24 strictly correlated electrons in a power-law dot

In the continuous plane, 24 electrons have a density ρ ∝ (1 + r²/4)⁻⁵. Pairs at distance d repel with w = 1/√(d² + 0.25). V is the least mean repulsion of any plan, a joint distribution of the 24 positions with density ρ.

Bounds on V are rounded outwards (lower ones down, upper ones up), and percentages come from the printed numbers.

A first bound uses only ∫r²ρ = 24·(4/3) = 32. As Σ_{i<j} d² = 24Σ|r_i|² − |Σr_i|², the mean d² of the 276 pairs is at most (2/23)·32 ≈ 2.78, and since w is falling and convex in d², V is at least 276 times w at that d²: V ≥ 158.

Upper bounds. The mean number N(r) within r is 1, 2, … at r = 0.207, 0.297, 0.368, 0.432, 0.490, 0.546, 0.600, 0.653, 0.706, 0.760, 0.814, 0.870, 0.928, 0.989, 1.05, 1.12, 1.20, 1.29, 1.39, 1.50, 1.65, 1.86, 2.20. Cut ρ into 2400 thin annuli of equal weight, deal them into 100 equally likely configurations, optimize each one's angles and rotate it at random. Placing electrons at N(r) = t, 1 + t, 2 + t, … for 0 < t < 1 gives V ≤ 215.068, the zigzag t, 2 − t, 2 + t, 4 − t, 4 + t, … gives 215.012, and annealing the deal gives 214.970 (18 s).

Lower bounds. Suppose w ≥ g = u(r) + u(r′) + Σ_{l≤L} K_l(r, r′) cos lθ at all radii and mutual angles θ, where each kernel K_l is positive semidefinite. Summed over all pairs and self-pairs, its term is a sum of squared multipole moments, which average at least those of ρ (zero for l > 0). So V ≥ 23∫ρu + ½∬ρρK₀ − ½Σ∫ρK_l(r, r). A semidefinite program finds g in 22 radial splines, and interval arithmetic checks it everywhere, lowering it slightly where needed. Gaps to the best plan are relative to its repulsion:
L | unknowns | V ≥ | gap | time | g at r = r′ = 0.87
0 | 253 | 157.988 | 27% | 6 s | 0.552
1 | 506 | 196.135 | 8.8% | 10 s | 0.752 + 0.288 cos θ
2 | 759 | 208.040 | 3.2% | 14 s | 0.845 + 0.410 cos θ + 0.117 cos 2θ
3 | 1012 | 212.335 | 1.2% | 18 s | 0.893 + 0.478 cos θ + 0.171 cos 2θ + 0.054 cos 3θ
4 | 1265 | 213.969 | 0.47% | 19 s | 0.917 + 0.509 cos θ + 0.196 cos 2θ + 0.075 cos 3θ + 0.023 cos 4θ
6 | 1771 | 214.827 | 0.067% | 33 s | 0.938 + 0.541 cos θ + 0.222 cos 2θ + 0.097 cos 3θ + 0.041 cos 4θ + 0.016 cos 5θ + 0.005 cos 6θ
8 | 2277 | 214.917 | 0.025% | 47 s | 0.944 + 0.551 cos θ + 0.231 cos 2θ + 0.104 cos 3θ + 0.047 cos 4θ + 0.021 cos 5θ + 0.008 cos 6θ + 0.003 cos 7θ + 0.001 cos 8θ
12 | 3289 | 214.919 | 0.024% | 100 s | 0.944 + 0.551 cos θ + 0.231 cos 2θ + 0.104 cos 3θ + 0.048 cos 4θ + 0.021 cos 5θ + 0.009 cos 6θ + 0.003 cos 7θ + 0.001 cos 8θ
Terms of g under 0.0005 in size are left out.

So 214.919 ≤ V ≤ 214.970. What follows is uncertified.

The bound's derivative approximates the Kantorovich potential v = δV/δρ; a trap −v would balance the repulsion. The last three columns are averages over the best plan, for an electron at r and for the count within r:
r | N(r) | ρ | v − v(3) | outward force | distance to nearest neighbour | count's variance
0.092 | 0.20 | 7.6 | 16.5 | 1.4 | 0.37 | 0.2
0.16 | 0.60 | 7.4 | 16.3 | 2.4 | 0.38 | 0.2
0.38 | 3.17 | 6.4 | 15.5 | 5.2 | 0.38 | 0.3
0.53 | 5.71 | 5.4 | 14.6 | 6.8 | 0.40 | 0.5
0.66 | 8.13 | 4.6 | 13.6 | 7.7 | 0.42 | 0.8
0.8 | 10.75 | 3.6 | 12.5 | 8.4 | 0.45 | 0.9
0.94 | 13.20 | 2.8 | 11.3 | 8.7 | 0.51 | 0.5
1.1 | 15.66 | 2.0 | 9.89 | 8.7 | 0.58 | 0.8
1.3 | 18.14 | 1.3 | 8.19 | 8.2 | 0.67 | 0.8
1.6 | 20.68 | 0.64 | 5.94 | 6.8 | 0.83 | 1.2
2.5 | 23.44 | 0.069 | 1.48 | 3.5 | 1.5 | 0.2
3 | 23.78 | 0.021 | 0 | 2.5 | 1.9 | 0.2

How closely the rounded series for g follow w at r = r′ = 0.87 (rounded and not yet lowered, they can slightly exceed it):
θ | w | L = 1 | L = 2 | L = 4 | L = 12
15° | 1.821 | 1.030 | 1.342 | 1.643 | 1.778
30° | 1.486 | 1.001 | 1.259 | 1.444 | 1.482
45° | 1.201 | 0.956 | 1.135 | 1.201 | 1.200
60° | 0.997 | 0.896 | 0.992 | 0.987 | 0.997
75° | 0.854 | 0.827 | 0.850 | 0.837 | 0.854
90° | 0.753 | 0.752 | 0.728 | 0.744 | 0.753
105° | 0.681 | 0.677 | 0.638 | 0.680 | 0.681
120° | 0.630 | 0.608 | 0.582 | 0.628 | 0.630
150° | 0.570 | 0.503 | 0.548 | 0.563 | 0.570
180° | 0.552 | 0.464 | 0.552 | 0.552 | 0.554

Each program's dual is a relaxed pair distribution. In any plan 24 + 2⟨Σ_{i<j} cos lθ⟩ is a mean square, but these distributions need to keep it nonnegative only for l ≤ L:
l | L = 1 | L = 2 | L = 4 | L = 12 | plan
1 | 0.1 | 0.1 | 0.3 | 0.2 | 0.04
2 | −519 | 1.2 | 0.5 | 1.5 | 2.0
3 | 93 | −502 | 3 | 0.8 | 0.3
4 | 545 | 111 | 2.8 | 6 | 8
5 | −86 | 68 | −402 | 6 | 6
6 | −464 | 496 | 134 | 2.5 | 5